Two-electron density-matrix bounds for singlet p-xylylene (C₈H₈), (8e, 8o)

The model geometry, chosen for the singlet, is planar D2h, with these bond lengths in Å: C1–C2, C5–C6 1.35; C2–C3, C2–C8, C4–C5, C5–C7 1.45; C3–C4, C7–C8 1.34; C1–H1, C1–H2, C6–H5, C6–H6 1.08; C3–H3, C4–H4, C7–H7, C8–H8 1.08. Angles: C4–C3–C2 122°, H3–C3–C2 117°, H1–C1–C2 122°. H is the Coulomb Hamiltonian of 8 electrons in the 8 natural orbitals of a ¹Ag CASSCF/6-31G solution, with 24 inner orbitals (8 ag, 4 b₃g, 7 b₁u, 5 b₂u) kept full. This finite model is defined by its integrals in double precision, and its lower bounds say nothing about the continuum.

Orbitals (D2h labels; main atomic weights):
1 (b₃u): π(C–C); C3/C4/C7/C8 2p 59%, C2/C5 2p 32%
2 (b₂g): π(C1–C2, C5–C6); C2/C5 2p 52%, C1/C6 2p 38%
3 (b₁g): π(C3–C4, C7–C8); C3/C4/C7/C8 2p 100%
4 (b₃u): mixed π; C1/C6 2p 55%, C3/C4/C7/C8 2p 31%
5 (b₂g): mixed π; C1/C6 2p 53%, C3/C4/C7/C8 2p 33%
6 (au): π*(C3–C4, C7–C8); C3/C4/C7/C8 2p 100%
7 (b₃u): π*(C1–C2, C5–C6); C2/C5 2p 54%, C1/C6 2p 35%
8 (b₂g): π*(C–C); C3/C4/C7/C8 2p 57%, C2/C5 2p 34%

The determinant Φ with occupations |22220000⟩ lies at −307.4353 hartree. E is H's lowest singlet eigenvalue, in millihartree (mEh) from there, and −E will be called the correlation energy. How closely does each positivity condition bound E, and what does it forbid?

Energy bounds are rounded outwards (lower ones down, upper ones up). The gaps and percentages that follow come from the printed numbers, and are rounded down where marked ≥.

⟨H⟩ is linear in the one- and two-electron density matrices (the moments), so its minimum under conditions that every state obeys is a lower bound, here certified in interval arithmetic. The minimizing moments are called the optimum. With annihilators a, occupations n = a†a and their total N, ⟨B†B⟩ ≥ 0 for any linear combination B of monomials aa (D), a†a† (Q) or a†a (G). For aaa (T1) or a†aa (T2), the three-electron terms cancel in ⟨B†B + BB†⟩ ≥ 0. The moments are spin-invariant, and obey the sum rules ⟨X(N − 8)⟩ = ⟨XS_z⟩ = 0 for X = 1 or a†a. So the 8 electrons form 10 singlet and 18 triplet pairs, as do the 8 holes. The 334 distinct moments fill blocks of these sizes.
operators | Ag | B₁g | B₂g | B₃g | Au | B₁u | B₂u | B₃u
D, Q, spin 0 | 14 | 0 | 0 | 6 | 0 | 10 | 6 | 0
D, Q, spin 1 | 6 | 0 | 0 | 6 | 0 | 10 | 6 | 0
G, spin 0 | 20 | 0 | 0 | 12 | 0 | 20 | 12 | 0
G, spin 1 | 20 | 0 | 0 | 12 | 0 | 20 | 12 | 0
T1, spin 1/2 | 0 | 37 | 47 | 0 | 37 | 0 | 0 | 47
T1, spin 3/2 | 0 | 15 | 13 | 0 | 15 | 0 | 0 | 13
T2, spin 1/2 | 0 | 112 | 144 | 0 | 112 | 0 | 0 | 144
T2, spin 3/2 | 0 | 52 | 60 | 0 | 52 | 0 | 0 | 60

H couples Φ by V = 75 mEh to a function with occupations |22202000⟩ that lies Δ = 356 above it, so those two alone reach about Δ/2 − √(V² + Δ²/4) = −15. Full CI (480 ¹Ag functions) gives a state Ψ with the leading weights |22220000⟩ 0.801, |22202000⟩ 0.048, |21211010⟩ 0.033, |22111100⟩ 0.018, |22020200⟩ 0.013, |12211001⟩ 0.0080 and occupations 1.948, 1.918, 1.906, 1.805, 0.203, 0.094, 0.080, 0.046. Ψ proves E ≤ −122.393 and is numerically exact, so a lower bound's gap to that is its own slack. Among cheaper upper bounds, CISD (49 functions) gives −108.3, CISDT (153 functions) gives −109.6 and CISDTQ (327 functions) gives −121.78.

In the ladder, Pauli caps each spin orbital at one electron. An eigenvalue is the least value of a condition's mean square over B with coefficients of norm 1, and the last column has those below −10⁻⁵ of the next two conditions, at each optimum.
conditions | E ≥ | gap | gap over −E | seconds | eigenvalues
D | −2726 | 2603.607 | 2127% | 0.1 | Q −3.0, G −12
D+Pauli | −2089 | 1966.607 | 1607% | 0.1 | Q −0.99, G −6.0
DQ | −1055 | 932.607 | 762% | 0.2 | G −3.0, T1 −0.50
DG | −140.50 | 18.107 | 15% | 0.2 | Q −0.030, T1 −0.029
DQG | −137.91 | 15.517 | 13% | 0.3 | T1 −0.019, T2 −0.033
DQG+T1 | −127.16 | 4.767 | 3.9% | 0.7 | T2 −0.0040
DQG+T2 | −122.993 | 0.600 | 0.49% | 2.8 | –
DQG+T1+T2 | −122.993 | 0.600 | 0.49% | 3.3 | –

D alone lets orbital 2 [π(C1–C2, C5–C6)] hold 3.89 electrons, and Pauli closes 24% of the D gap.

The D+Pauli optimum violates Q, for example on orbitals 1 [π(C–C)] and 4 [mixed π]. For B = a†₁↑a†₄↑, B†B = (1−n₁↑)(1−n₄↑) = 1 − n₁↑ − n₄↑ + n₁↑n₄↑ has the mean 0.002 in Ψ, but −0.905 in that optimum. In all, Q closes 53% of the D+Pauli gap. Imposing this inequality alone gives E ≥ −2003, or 8.3% of the gain from Q. All of Q on these 2 orbitals gives E ≥ −1977, or 11% of that gain.

The DQ optimum violates G, for example on orbitals 3 [π(C3–C4, C7–C8)] and 6 [π*(C3–C4, C7–C8)]. For B = a†₃↑a₆↑, B†B = (1−n₃↑)n₆↑ = n₆↑ − n₃↑n₆↑ has the mean 0.029 in Ψ, but −1.000 in that optimum. In all, G closes 98% of the DQ gap. Imposing this inequality alone gives E ≥ −1053, or 0.2% of the gain from G. All of G on these 2 orbitals gives E ≥ −1053, or 0.2% of that gain.

The DG optimum violates Q, for example on orbitals 4, 5 [mixed π]. Take B₁ = a†₅↑a†₅↓ and B₂ = a†₄↑a†₄↓.
rounded mean of | Ψ | DG
B₁†B₁ = (1−n₅↑)(1−n₅↓) = 1 − n₅↑ − n₅↓ + n₅↑n₅↓ | 0.8581 | 0.8588
B₂†B₂ = (1−n₄↑)(1−n₄↓) = 1 − n₄↑ − n₄↓ + n₄↑n₄↓ | 0.0590 | 0.0821
B₁†B₂ = a₅↓a₅↑a†₄↑a†₄↓ = a†₄↑a†₄↓a₅↓a₅↑ | −0.2102 | −0.2691
In the last column the cross term's size exceeds the Cauchy–Schwarz limit √(0.8588×0.0821) = 0.2655. For B = B₁ + 3B₂, ⟨B†B⟩ = 0.8588 + 9×0.0821 − 6×0.2691 = −0.0169, against 0.1279 in Ψ. In all, Q closes 14% of the DG gap. Imposing this 2×2 block alone gains next to nothing. All of Q on these 2 orbitals gains next to nothing.

The DQG optimum violates T1, for example on orbitals 1 [π(C–C)], 2 [π(C1–C2, C5–C6)], 4, 5 [mixed π], 7 [π*(C1–C2, C5–C6)] and 8 [π*(C–C)]. Take B₁ = a₈↑a₅↑a₂↑, B₂ = a₇↑a₅↑a₁↑ and B₃ = a₇↑a₅↑a₄↑ (braces are anticommutators).
rounded mean of | Ψ | DQG
{B₁†, B₁} = n₂↑n₅↑n₈↑ + (1−n₂↑)(1−n₅↑)(1−n₈↑) = 1 − n₂↑ − n₅↑ − n₈↑ + n₂↑n₅↑ + n₂↑n₈↑ + n₅↑n₈↑ | 0.0171 | 0.0133
{B₂†, B₂} = n₁↑n₅↑n₇↑ + (1−n₁↑)(1−n₅↑)(1−n₇↑) | 0.0154 | 0.0110
{B₃†, B₃} = n₄↑n₅↑n₇↑ + (1−n₄↑)(1−n₅↑)(1−n₇↑) | 0.0152 | 0.0042
{B₁†, B₂} = [n₅↑ + (1−n₅↑)]a†₂↑a†₈↑a₇↑a₁↑ = a†₂↑a†₈↑a₇↑a₁↑ | −0.0067 | −0.0089
{B₁†, B₃} = [n₅↑ + (1−n₅↑)]a†₂↑a†₈↑a₇↑a₄↑ = a†₂↑a†₈↑a₇↑a₄↑ | −0.0060 | −0.0049
{B₂†, B₃} = [n₅↑n₇↑ − (1−n₅↑)(1−n₇↑)]a†₁↑a₄↑ = −(1 − n₅↑ − n₇↑)a†₁↑a₄↑ | −0.0082 | −0.0077
For B = B₁ + B₂ + B₃, the last column gives ⟨B†B + BB†⟩ = 0.0133 + 0.0110 + 0.0042 − 2×0.0089 − 2×0.0049 − 2×0.0077 = −0.0145, against 0.0059 in Ψ. In all, T1 closes 69% of the DQG gap. Imposing this 3×3 block alone gives E ≥ −137.74, or 1.6% of the gain from T1. All of T1 on these 6 orbitals gives E ≥ −134.20, or 35% of that gain.

The DQG optimum violates T2, for example on orbitals 5 [mixed π], 7 [π*(C1–C2, C5–C6)] and 8 [π*(C–C)]. Take B₁ = a†₅↓a₇↑a₅↑, B₂ = a†₇↓a₈↑a₅↑ and B₃ = a†₈↓a₇↑a₅↑.
rounded mean of | Ψ | DQG
{B₁†, B₁} = n₅↑(1−n₅↓)n₇↑ + (1−n₅↑)n₅↓(1−n₇↑) = n₅↓ − n₅↑n₅↓ + n₅↑n₇↑ − n₅↓n₇↑ | 0.0237 | 0.0172
{B₂†, B₂} = n₅↑(1−n₇↓)n₈↑ + (1−n₅↑)n₇↓(1−n₈↑) | 0.0166 | 0.0164
{B₃†, B₃} = n₅↑n₇↑(1−n₈↓) + (1−n₅↑)(1−n₇↑)n₈↓ | 0.0141 | 0.0113
{B₁†, B₂} = [n₅↑ + (1−n₅↑)]a†₇↑a†₇↓a₈↑a₅↓ = a†₇↑a†₇↓a₈↑a₅↓ | 0.0055 | 0.0019
{B₁†, B₃} = −[n₅↑n₇↑ − (1−n₅↑)(1−n₇↑)]a†₈↓a₅↓ = (1 − n₅↑ − n₇↑)a†₈↓a₅↓ | 0.0101 | 0.0148
{B₂†, B₃} = −[n₅↑ + (1−n₅↑)]a†₈↑a†₈↓a₇↓a₇↑ = −a†₈↑a†₈↓a₇↓a₇↑ | −0.0044 | −0.0105
For B = B₁ − B₂ − B₃, the last column gives ⟨B†B + BB†⟩ = 0.0172 + 0.0164 + 0.0113 − 2×0.0019 − 2×0.0148 − 2×0.0105 = −0.0095, against 0.0144 in Ψ. In all, T2 closes 96% of the DQG gap. Imposing this 3×3 block alone gives E ≥ −137.83, or 0.5% of the gain from T2. All of T2 on these 3 orbitals gives E ≥ −137.78, or 0.9% of that gain.

T2 closes 87% of the DQG+T1 gap. Its eigenvalue −0.0040 at that optimum belongs to B = 0.27 a†₆↓a₈↓a₃↑ + 0.26 a†₆↑a₈↑a₃↑ + 0.24 a†₇↓a₈↓a₂↑ − 0.23 a†₁↓a₃↓a₃↑ + 0.20 a†₅↑a₆↑a₃↑ + …

The optima's moments, here and above, are uncertified. In this selection, n with no arrow counts both spins, and S is an orbital's spin.
rounded mean of | Ψ | DQG+T1+T2 | DQG+T1 | DQG | DQ
n₁ | 1.948 | 1.948 | 1.948 | 1.944 | 1.000
n₂ | 1.918 | 1.917 | 1.913 | 1.911 | 1.000
n₃ | 1.906 | 1.904 | 1.900 | 1.898 | 1.000
n₄ | 1.805 | 1.801 | 1.791 | 1.766 | 1.000
n₅ | 0.203 | 0.208 | 0.218 | 0.240 | 1.000
n₆ | 0.094 | 0.095 | 0.100 | 0.102 | 1.000
n₇ | 0.080 | 0.081 | 0.084 | 0.087 | 1.000
n₈ | 0.046 | 0.047 | 0.046 | 0.052 | 1.000
a†₅↑a†₅↓a₄↓a₄↑ | −0.210 | −0.214 | −0.227 | −0.267 | 0.000
a†₆↑a†₆↓a₃↓a₃↑ | −0.122 | −0.123 | −0.121 | −0.139 | 0.000
a†₇↑a†₇↓a₂↓a₂↑ | −0.086 | −0.086 | −0.080 | −0.087 | 0.000
S₅·S₇ | −0.025 | −0.025 | −0.023 | −0.021 | 0.818
S₂·S₄ | −0.024 | −0.024 | −0.023 | −0.020 | 0.129

So −122.993 ≤ E ≤ −122.393. CISD provably holds at least 108.3/137.91 ≥ 78.5% of the correlation energy by DQG, and 108.3/122.993 ≥ 88.0% by DQG+T1+T2.